Local-energy lower bounds in the S sector of (p̄, K⁻, ⁴He)

Particle 1 is an antiproton of mass 1.901, 2 is a kaon of mass 1, and 3 is a ⁴He nucleus of mass 7.55, idealized as nonrelativistic point charges in continuous space. With ħ, e and the kaon's mass set to 1,
H = p₁²/3.802 + p₂²/2 + p₃²/15.1 − 2/r₁ − 2/r₂ + 1/r₁₂,
where r₁ and r₂ are measured from particle 3 and p₃ = −p₁ − p₂.
The S sector has L = 0 and even parity. Its continuum starts at E∞ = −3.03725531…, the 1s energy of (p̄, ⁴He), whose reduced mass is about 1.519. Bound the bottom E₁ of its spectrum from below without knowing any higher level, with gaps relative to the binding energy B = E∞ − E₁.

Bounds and the final range are rounded outwards (lower ends down, upper ends up). Gaps come from the printed numbers.

Barta's inequality. Take φ = exp(−S), which needn't be normalizable. Writing ψ = φf gives ⟨H⟩ = ∫ |φ|² Σᵢ|∇ᵢf|²/(2mᵢ) + ⟨Hφ/φ⟩, so E₁ is at least the infimum of the local energy Hφ/φ = V + Σᵢ(ΔᵢS − |∇ᵢS|²)/(2mᵢ). The poles of the potential V cancel if S's slope in each distance is exactly that pair's reduced mass times its attraction, here 1.5186277 × 2, (151/171) × 2 and −(1901/2901) × 1. That gives S₀ ≈ 3.03726r₁ + 1.76608r₂ − 0.655291r₁₂ and, with θᵢ the angle at particle i,
Hφ/φ ≈ −5.131 + 1.047 cos θ₁ + 1.157 cos θ₂ − 0.710 cos θ₃.
This is least on a straight line, since a stationary triangle would need all three cosines' coefficients to share a strict sign. With particle 1, 2 or 3 in the middle it is −5.731, −5.951 or −2.217, so E₁ ≥ −5.96. Dropping the repulsion and p₃² gives −5.802, which is better. From above, 126 Hylleraas terms give E₁ ≤ −3.6206, which sets the scale B ≈ 0.5833.

Cubic corrections. Take S = S₀ + P/(ℓ² + r₁² + r₂²) with ℓ = 1, where the cubic P leaves those slopes unchanged wherever two particles meet. Hφ/φ is concave in P, so the best P solves a convex problem. Its terms were dropped one at a time, always the one least missed on a sample of triangles. The table admits them in the reverse order, and gives the best bound so far:
term added | E₁ ≥ | gap/B
r₁₂² | −5.96 | 4.0
r₁³ | −5.95 | 4.0
r₂³ | −5.23 | 2.8
r₂(r₁² − r₁₂²) | −4.77 | 2.0
r₁(r₂² − r₁₂²) | −4.541 | 1.6
r₁₂³ | −4.541 | 1.6
[r₁r₂(r₁ + r₂ − r₁₂) + r₁₂(r₁² + r₂²)/2] | −4.262 | 1.1
r₂² | −4.255 | 1.1
r₁² | −4.185 | 0.97
r₁₂(r₁² − r₂²) | −4.184 | 0.97
With all the terms, ℓ = 0.3 gives −4.402, ℓ = 0.6 gives −4.266 and ℓ = 3 gives −4.333.

Certificates. Clearing denominators turns Hφ/φ − E into a polynomial of degree 11, and its Bernstein coefficients are checked to be nonnegative on boxes of size and shape that cover all triangles, however large. With P's coefficients rounded, which can cost a little,
P = 0.54r₁₂² − r₁³ − 0.98r₂³ proves E₁ ≥ −5.23;
P = 0.46r₁₂² − 0.54r₁³ − 0.45r₂³ − 0.12r₁(r₂² − r₁₂²) − 0.21r₂(r₁² − r₁₂²) proves E₁ ≥ −4.558;
P = 0.44r₁² + 0.32r₂² + 0.34r₁₂² − 0.99r₁³ − 0.82r₂³ − 0.28r₁₂³ − 0.43r₁(r₂² − r₁₂²) − 0.56r₂(r₁² − r₁₂²) + 0.54[r₁r₂(r₁ + r₂ − r₁₂) + r₁₂(r₁² + r₂²)/2] proves E₁ ≥ −4.192. On a few triangles, the local energy of S₀ compares as follows with that for the last P, whose three parts use the unrounded slopes:
r₁, r₂, r₁₂ | Hφ/φ for S₀ | S's three slopes | V | terms linear in S | quadratic term | Hφ/φ
0.3, 0.6, 0.3 | −5.73 | 3.04, 1.50, −0.358 | −6.667 | 7.634 | −5.047 | −4.080
0.3, 0.6, 0.6 | −4.03 | 3.04, 1.53, −0.181 | −8.33 | 8.74 | −4.24 | −3.83
0.3, 1.5, 1.8 | −2.22 | 3.10, 0.956, 0.0572 | −7.44 | 7.36 | −3.44 | −3.52
0.6, 0.3, 0.3 | −5.95 | 2.71, 1.76, −0.374 | −6.67 | 7.68 | −5.05 | −4.04
0.6, 0.9, 1.2 | −3.22 | 2.81, 1.33, 0.0173 | −4.72 | 4.06 | −3.52 | −4.18
0.6, 3, 3 | −3.96 | 3.08, 0.777, 0.0844 | −3.67 | 3.66 | −3.59 | −3.60
0.9, 1.2, 1.5 | −3.58 | 2.62, 1.21, 0.0620 | −3.222 | 2.525 | −3.201 | −3.898
1.5, 0.6, 1.2 | −4.99 | 2.05, 1.80, −0.0516 | −3.833 | 4.058 | −3.502 | −3.277

What holds the cubic bound down at ℓ = 1. The dual optimum (uncertified) is a distribution over the triangles where Hφ/φ is least. Each row merges nearby triangles and shows the heaviest:
weight | r₁, r₂, r₁₂
55% | 0.60, 0.89, 1.25
17% | infinitely large, as 1.00 : 1.00 : ≈ 0 (flat)
12% | 0.045, 0.716, 0.671 (flat)
8% | 0.370, 0.370, ≈ 0 (flat)
5% | 0.648, ≈ 0, 0.648 (flat)
3% | infinitely large, as 1.00 : ≈ 0 : 1.00 (flat)
< 1% | all others

Higher degrees. Take S = S₀ + P/(ℓ² + r₁² + r₂²)ⁿ, with P of degree 2n + 1 and ℓ from a coarse scan:
n | coefficients | ℓ | E₁ ≥ | gap/B | seconds
1 | 10 | 1 | −4.184 | 0.97 | 0.8
2 | 40 | 0.9 | −3.699 | 0.13 | 7
3 | 98 | 0.6 | −3.6371 | 0.028 | 50
So −3.6371 ≤ E₁ ≤ −3.6206. The binding energy lies between 0.5833 and 0.5999.